LiBe⁶⁺ at a bond length of 6, 5gπ state: a lower bound for an excited state, by cutting at its nodes

An electron moves around two fixed nuclei on the z axis: A, of charge 4, at z = −3, and B, of charge 3, at z = 3. Its distances are a from A and b from B. In atomic units, without the constant Coulomb energy between A and B,
  H = −∇²/2 + V, with V = −4/a − 3/b.
Use the prolate spheroidal coordinates λ = (a + b)/6 and μ = (a − b)/6, and let p = λ² − μ², so that λ ≥ 1, −1 ≤ μ ≤ 1 and V = μ/(3p) − 7λ/(3p). The eigenfunctions with angular momentum 1 about the axis can be taken to be (x + iy) times a function of λ times a function of μ. E is the energy of the one with no nodes in λ and three nodes in μ, named here by its united-atom limit. Numerically, E ≈ −1.17780 (computed). The task is to prove E ≥ −1.18 without a basis set.

With the factor x + iy taken out, 18p(H + 1.18) acts as the sum of
  L = −(λ² − 1)∂²/∂λ² − 4λ∂/∂λ + 21.24λ² − 42λ and
  M = −(1 − μ²)∂²/∂μ² + 4μ∂/∂μ + 6μ − 21.24μ².
Let F be L's eigenvalue with no nodes, and G be M's with three nodes. If −1.18 is replaced by a higher energy, F + G falls, because p > 0, and it vanishes at E. So the claim is that F + G ≥ 0. Numerically F ≈ −8.5893 and G ≈ 8.6433, so the two lower bounds can afford to lose 0.0540 between them.

To bound an eigenvalue with n nodes, cut the range at any n points. Vanishing there is n conditions, so by the min–max principle the eigenvalue is at least the lowest of the pieces' own lowest eigenvalues, for functions that vanish at the cuts. Nothing is lost if the cuts are at the true nodes. By Barta's inequality, a piece's lowest eigenvalue is at least the infimum of w = Lφ/φ, or Mφ/φ, for any smooth φ that is positive inside it. Take φ to be exp(−S) times a factor that vanishes at the cuts, with separate coefficients in S on each piece. Each round works on one variable, and first tries moving its cuts, if any are free to move. If there are none, or that wins back too little of the loss, it adds a term instead. The terms to try are drawn at random from a short list, with some constants sized from the computed mean of λ. They are judged by the total over the pieces, since moving the cuts can share out a gain. Optimized values are only computed. The losses come from the printed numbers, as does the final percentage, which is rounded up.

λ needs no cut.
On λ ≥ 1, with φ = exp(−αλ),
  w = −α²(λ² − 1) + (4α − 42)λ + 21.24λ².
The best choice is α ≈ 3.24, for which inf w ≈ −9.13.

First cut μ at the nodes of the united atom's spherical harmonic, μ = −0.65, 0 and 0.65.
On −1 ≤ μ ≤ −0.65, with φ = (−0.65 − μ) exp(−αμ),
  w = −α²(1 − μ²) + (6 − 4α)μ − 21.24μ² − 2α(1 − μ²)/(−0.65 − μ) − 4μ/(−0.65 − μ).
The best choice is α ≈ 2.25, for which inf w ≈ −6.8.
On −0.65 ≤ μ ≤ 0, with φ = −μ(0.65 + μ) exp(−αμ),
  w = −α²(1 − μ²) + (6 − 4α)μ − 21.24μ² + (−2 + 2.6μ + 10μ²)/(μ(0.65 + μ)) − 2α(1 − μ²)(−0.65 − 2μ)/(μ(0.65 + μ)).
The best choice is α ≈ 1.44, for which inf w ≈ 12.7.
On 0 ≤ μ ≤ 0.65, with φ = μ(0.65 − μ) exp(−αμ),
  w = −α²(1 − μ²) + (6 − 4α)μ − 21.24μ² − (−2 − 2.6μ + 10μ²)/(μ(0.65 − μ)) + 2α(1 − μ²)(0.65 − 2μ)/(μ(0.65 − μ)).
The best choice is α ≈ −1.14, for which inf w ≈ 17.0.
On 0.65 ≤ μ ≤ 1, with φ = (μ − 0.65) exp(−αμ),
  w = −α²(1 − μ²) + (6 − 4α)μ − 21.24μ² + 2α(1 − μ²)/(μ − 0.65) + 4μ/(μ − 0.65).
The best choice is α ≈ −2.25, for which inf w ≈ 5.2.

Round 1. The bounds lose 0.54 on F and 15 on G, so work on G. The lowest piece is −1 ≤ μ ≤ −0.65. A piece's level rises as it shrinks, so adjust the cuts numerically, towards equal bounds. This stalls partway. Rounded, the new cuts are at μ = −0.702, 0.004 and 0.708, and inf w on the pieces is −2.7, 6.4, 11.2 and 9.8.

Round 2. The bounds lose 0.54 on F and 11 on G, so work on G. An attempt to move the cuts stalls far from equal bounds. The piece whose bound is furthest below its own computed level is −0.702 ≤ μ ≤ 0.004, where the best S is about 1.408μ, for which w is 7, 8, 10, 10 and 10 at μ = −0.67, −0.51, −0.35, −0.19 and −0.05. Try another term in S:
  term | inf w on each piece
  ln(2 − μ) | −1.3, 8.8, 13.5, 10.0
  μ³ | −1.4, 8.4, 13.5, 10.0
  ln(1 + μ²) | −1.5, 8.9, 13.4, 9.9
  μ⁴ | −1.4, 8.0, 13.4, 10.0
  1/(2 + μ) | −1.4, 8.6, 13.4, 10.0
Keep ln(2 − μ), which has the highest total, so that S = αμ + β ln(2 − μ).

Round 3. The bounds lose 0.54 on F and 9.9 on G, so work on G. The lowest piece is −1 ≤ μ ≤ −0.702. A piece's level rises as it shrinks, so adjust the cuts numerically, towards equal bounds. Rounded, the new cuts are at μ = −0.7954, −0.2036 and 0.6881, and inf w on the pieces is 8.573, 8.580, 8.577 and 8.573.

Round 4. The bounds lose 0.54 on F and 0.070 on G, so work on F. The best S is about 3.25λ, for which w is −7.76, −8.86, −7.88, 10.10 and 110.13 at λ = 1, 1.2, 1.7, 2.7 and 4.7. Try another term in S:
  term | inf w
  ln(λ) | −8.642
  ln(1 + λ) | −8.674
  λ² | not tried, as it would send w to −∞ for large λ
Keep ln(λ), so that S = αλ + β ln(λ).

Round 5. The bounds lose 0.053 on F and 0.070 on G, so work on G. An attempt to move the cuts gains little. The piece whose bound is furthest below its own computed level is −0.2036 ≤ μ ≤ 0.6881, where the best S is about 1.27046μ + 3.78 ln(2 − μ), for which w is 15.622, 8.587, 8.650, 8.578 and 9.551 at μ = −0.16, 0.04, 0.24, 0.44 and 0.62. Try another term in S:
  term | inf w on each piece
  ln(1 + μ²) | 8.600, 8.648, 8.579, 8.573
  1/(2 − μ) | 8.600, 8.653, 8.584, 8.573
  ln(2 + μ) | 8.598, 8.644, 8.577, 8.573
Keep 1/(2 − μ), which has the highest total, so that S = αμ + β ln(2 − μ) + γ/(2 − μ).

Round 6. The bounds lose 0.053 on F and 0.070 on G, so work on G. The lowest piece is 0.6881 ≤ μ ≤ 1. A piece's level rises as it shrinks, so adjust the cuts numerically, towards equal bounds. Rounded, the new cuts are at μ = −0.7954, −0.2023 and 0.6885, and inf w on the pieces is 8.600, 8.595, 8.598 and 8.599.

Round 7. The bounds lose 0.053 on F and 0.048 on G, so work on F. The best S is about 4.1294λ − 1.1 ln(λ), for which w is −8.642, −8.599, −8.537, −4.551 and 26.059 at λ = 1, 1.2, 1.7, 2.7 and 4.7. Try another term in S:
  term | inf w
  ln(2 + λ) | −8.6094
  λ³ | not tried, as it would send w to −∞ for large λ
  ln(1 + λ) | −8.5964
Keep ln(1 + λ), so that S = αλ + β ln(λ) + γ ln(1 + λ).

Round 8. The bounds lose 0.0071 on F and 0.048 on G, so work on G. An attempt to move the cuts gains little. The piece whose bound is furthest below its own computed level is −0.2023 ≤ μ ≤ 0.6885, where the best S is about 1.8267μ + 5.66 ln(2 − μ) + 1.6/(2 − μ), for which w is 17.328, 8.642, 8.648, 8.605 and 9.073 at μ = −0.16, 0.04, 0.24, 0.44 and 0.62. Try another term in S:
  term | inf w on each piece
  ln(2 + μ) | 8.601, 8.601, 8.661, 8.601
  μ³ | 8.601, 8.602, 8.659, 8.601
  μ⁶ | 8.601, 8.600, 8.635, 8.601
  μ⁴ | 8.601, 8.601, 8.631, 8.601
Keep ln(2 + μ), which has the highest total, so that S = αμ + β ln(2 − μ) + γ/(2 − μ) + δ ln(2 + μ).

Round 9. The bounds lose 0.0071 on F and 0.042 on G, so work on G. The lowest piece is −1 ≤ μ ≤ −0.7954. A piece's level rises as it shrinks, so adjust the cuts numerically, towards equal bounds. Rounded, the new cuts are at μ = −0.79556, −0.20327 and 0.68889, and inf w on the pieces is 8.6262, 8.6266, 8.6264 and 8.6266.

The bounds are now about −8.5964 and 8.6262, whose sum is safely positive. So it is enough to prove F ≥ −8.61 and G ≥ 8.61. On each piece, try subsets of the terms, and keep the fewest that leave room for rounding. Round their coefficients one at a time, optimizing the rest again. With these rounded coefficients, each piece's inequality is one for a polynomial on an interval, and is proved by Bernstein subdivision:
  λ ≥ 1: φ = exp(−S) with S = 4.6λ − 0.41 ln(λ) − 2.3 ln(1 + λ) gives w ≥ −8.61
  −1 ≤ μ ≤ −0.79556: φ = (−0.79556 − μ) exp(−S) with S = 25.9/(2 − μ) + 1.2 ln(2 + μ) gives w ≥ 8.61
  −0.79556 ≤ μ ≤ −0.20327: φ = (0.79556 + μ)(−0.20327 − μ) exp(−S) with S = 7.49μ + 19.6 ln(2 − μ) + 17/(2 − μ) gives w ≥ 8.61
  −0.20327 ≤ μ ≤ 0.68889: φ = (0.20327 + μ)(0.68889 − μ) exp(−S) with S = 9.25μ + 18.8 ln(2 − μ) + 10/(2 − μ) − 6 ln(2 + μ) gives w ≥ 8.61
  0.68889 ≤ μ ≤ 1: φ = (μ − 0.68889) exp(−S) with S = −2.15μ + 0.6 ln(2 − μ) gives w ≥ 8.61
Hence F + G ≥ 0, and E ≥ −1.18, which is within 0.19% of the computed E.